Is there a bond in the 5fφ state of OH⁸⁺?

An electron in ℝ³ has H = −½Δ − 8/r_A − 1/r_B in atomic units, with A and B fixed R apart. In ξ = (r_A+r_B)/R and η = (r_B−r_A)/R, the level that becomes 5f in the united atom, 5fφ, has axial angular momentum m = 3, one node in ξ and no node in η. With its energy E(R), does W = E + 8/R have a well, or dip under its limit at infinite R?

Bounds are rounded outwards (lower ones down, upper ones up), with distances after "good to" rounded up. The percentage and the limit on t come from the printed numbers, and are rounded down.

At large R, 5fφ becomes A's n = 5 parabolic state with n₁ = 1, n₂ = 0, at −32/25. There W ≈ −32/25 + 7/R + 15/(16R²) + 225/(64R³) (uncertified), which repels at long range through the charges 1 and 7 of the fragments.

With E = −2p²/R², 2r_Ar_B(H−E) is the sum of X = −∂(ξ²−1)∂ + 9/(ξ²−1) + p²(ξ²−1) − 9Rξ on ξ > 1 and Y = −∂(1−η²)∂ + 9/(1−η²) + p²(1−η²) − 7Rη on |η| < 1. X's second eigenvalue α and Y's lowest β grow with p and cancel at the level, so 5fφ lies above a trial energy exactly when α + β > 0 there. On Laguerre and Legendre series, X and Y are diagonal plus a sum of squares. Dropping the squares beyond a cut gives exact floors under α and β, and zeroing the coefficients beyond it gives ceilings. At R = 44.6, cuts at N Laguerre and L Legendre terms give:
N | L | W ≥ | W ≤ | above −32/25?
3 | 12 | −1.927 | −1.015 | undecided
3 | 14 | −1.599 | −1.075 | undecided
3 | 16 | −1.314 | −1.105 | undecided
3 | 18 | −1.162 | −1.117 | yes
3 | 20 | −1.129 | −1.121 | yes
3 | 23 | −1.123 | −1.122 | yes

By the virial theorem the product RE falls as R grows, with slope −⟨−½Δ⟩. So a floor under E at R keeps W ≥ −32/25 inwards as far as (RE + 8)/(−32/25). From R = 50:
E(50) ≥ −1.3, so RW ≥ 50×(−1.3) + 8 = −57, good to 44.6.
E(44.6) ≥ −1.31, so RW ≥ 44.6×(−1.31) + 8 = −50.426, good to 39.4.
E(39.4) ≥ −1.31, so RW ≥ 39.4×(−1.31) + 8 = −43.614, good to 34.1.
E(34.1) ≥ −1.31, so RW ≥ 34.1×(−1.31) + 8 = −36.671, good to 28.7.
E(28.7) ≥ −1.32, so RW ≥ 28.7×(−1.32) + 8 = −29.884, good to 23.4.
E(23.4) ≥ −1.33, so RW ≥ 23.4×(−1.33) + 8 = −23.122, good to 18.1.
E(18.1) ≥ −1.34, so RW ≥ 18.1×(−1.34) + 8 = −16.254, good to 12.7.
E(12.7) ≥ −1.36, so RW ≥ 12.7×(−1.36) + 8 = −9.272, good to 7.3.
E(7.3) ≥ −1.4, so RW ≥ 7.3×(−1.4) + 8 = −2.22, good to 1.8.
E(1.8) ≥ −1.55, so RW ≥ 1.8×(−1.55) + 8 = 5.21, which isn't negative.
These 10 steps (60 ms) prove W ≥ −32/25 for all R ≤ 50. They exclude neither a well above −32/25 nor one beyond 50. The 7/R alone would allow steps of 7/(32/25) ≈ 5.47; the first is 5.4, and the shortest but the last 5.2.

At R = 44.6, E ≤ −1.3019 lies at least 0.0219 under −32/25, which is at least 12.2% of the repulsion 8/44.6. Multiplying both charges by t and dividing R by t multiplies E by t² and the repulsion by t³, so 5fφ would dip under its limit for t < 0.122.